Rotational levels of ¹H¹²⁷I⁻ up to J = 20

For the ²Σ⁺ state of ¹H¹²⁷I⁻, with electron spin ignored, let ρ = r/(2.425 Å) > 0 be the scaled bond length and z = 1 − 1/ρ. At rotational quantum number J, in cm⁻¹,

H_J = 2.867(−d²/dρ² + J(J + 1)/ρ²) + V, V = 20710z² − 31500z³ − 42700z⁴ + 30400z⁵ + 190000z⁶.

The constant B = 2.867 belongs to the reduced mass 0.99988 u. V was fitted to CCSD(T)/def2-TZVPPD energies from 2.01 to 3.29 Å (rms error 0.3 cm⁻¹ about its unrounded minimum) and made to keep a single well outside that range; the rounded numbers define H_J.

Bound the lowest eigenvalue E(J) for J ≤ 20, and the rotational constant B₀ = 2.867⟨1/ρ²⟩ of the J = 0 state. All claims are about this model, not about experiment.

Bounds, including the coefficients of linear ones, the range of B₀'s percentage change and any figure marked "at least", are rounded outwards (lower ones down, upper ones up). Gaps and percentages come from the printed numbers.

By Sturm's theorem V ≥ 8194(z − 0.0029)² − 0.12 for all z < 1. The right side is Kratzer's potential, 8194/ρ² − 16340.47/ρ + 8146.424. Its 1/ρ² term joins the centrifugal one, leaving a Coulomb problem at any J. With g = 8194/2.867 = 2858.03976 and n = ½ + √(g + (J + ½)²),

E(J) ≥ 8194·0.9971²·(1 − g/n²) − 0.12.

At J = 0, n = 53.962976 and E ≥ 150.8; at J = 20, n = 57.756351 and E ≥ 1166.6. The curve 7700(z + 0.01)² − 2, also under V and with its own g = 2685.73422, gives a lower bound β on the next level when n is raised by 1.

Trial functions ρ^p exp(−bρ) have rational moments. For J = 0 take p = 81.16 and b = 79, so that (162.32 − k)⟨zᵏ⁺¹⟩ = (4.32 − 2k)⟨zᵏ⟩ + k⟨zᵏ⁻¹⟩ and ⟨z⟩ = 0.0266, ⟨z²⟩ = 0.0065816, ⟨z³⟩ = 0.0003451, ⟨z⁴⟩ = 0.000120, ⟨z⁵⟩ = 5.92×10⁻⁶ and ⟨z⁶⟩ = 3.61×10⁻⁶. The kinetic energy is 2.867·79²/161.32 = 110.92 and ⟨V⟩ = 136.31 − 10.87 − 5.14 + 0.18 + 0.69. The sum ε, rounded up below, is an upper bound, and with the variance σ² Temple's lower bound is ε − σ²/(β − ε).

J | Kratzer's bound | p | b | ε | σ² | β | Temple's bound
0 | 150.8 | 81.16 | 79 | 232.1 | 1220 | 434.3 | 226.0
5 | 233.1 | 79.5 | 77 | 313.7 | 1350 | 514 | 306.9
10 | 444.4 | 77.5 | 74 | 527.3 | 1430 | 718.2 | 519.7
15 | 764.7 | 73 | 68 | 861.6 | 1660 | 1026.7 | 851.5
20 | 1166.6 | 64.9 | 58 | 1295.4 | 2000 | 1412.1 | 1278.1

At J = 20 the gap between the bounds, relative to the rotational energy 1062, is 12% with Kratzer's curve (300 ms) and 1.6% with Temple's (70 ms, given β). Mixing in the powers ρ^(p−2) to ρ^(p+2) gives [1292.92, 1293.28], or 0.034% (5 ms, given β, p and b), and with ρ^(p−4) to ρ^(p+4) the gap is 0.0013% (8 ms). Those nine functions give 231.10553 ≤ E(0) ≤ 231.10620, 312.64654 ≤ E(5) ≤ 312.64704, 526.10985 ≤ E(10) ≤ 526.11048, 860.08026 ≤ E(15) ≤ 860.08116 and 1293.242 ≤ E(20) ≤ 1293.256.

H_J is linear in λ = J(J + 1), so E is a minimum of linear functions and concave in λ. It lies above the chord from λ = 0 to 420, and below the line given by the J = 0 trial function, whose ⟨1/ρ²⟩ is 158²/(162.32·161.32). For all 21 values of J at once,

231.105 + 2.52889λ ≤ E(J) ≤ 232.1 + 2.73327λ.

At J = 10 (λ = 110) this reads 509.2829 ≤ E ≤ 532.7597. The chord loses 17 there, against 82 for Kratzer's curve.

B₀ is the slope at λ = 0, so it lies between the slopes of the chords on either side. The operator is just as well defined for the unphysical λ = ±¼. Thirteen functions give E ≥ 230.423261 at λ = −¼, E ≤ 231.106138 at 0 and E ≥ 231.788944 at ¼, so 2.73122 ≤ B₀ ≤ 2.73151. Zero-point motion thus changes the rotational constant of ¹H¹²⁷I⁻ by −4.736% to −4.725%. Dunham's first-order estimate, with ω = 2√(2.867·20710) and a₁ = −31500/20710 − 2, is B + 3B²(1 + a₁)/ω = 2.73944, too high by at least 0.0079.

Concavity also makes the rigid rotor E(0) + B₀λ an upper bound. Its certified excess, beside the usual centrifugal estimate (2.867²/20710)λ², is:

J | excess | estimate
5 | [0.3950, 0.4050] | 0.3572
10 | [5.429, 5.463] | 4.802
15 | [26.517, 26.589] | 22.86
20 | [84.96, 85.10] | 70.0

At J = 20 the estimate is too low by at least 14.

Gaps and ratios use the printed bounds unless stated. Intermediate decimals and uncertified values are each rounded from full precision.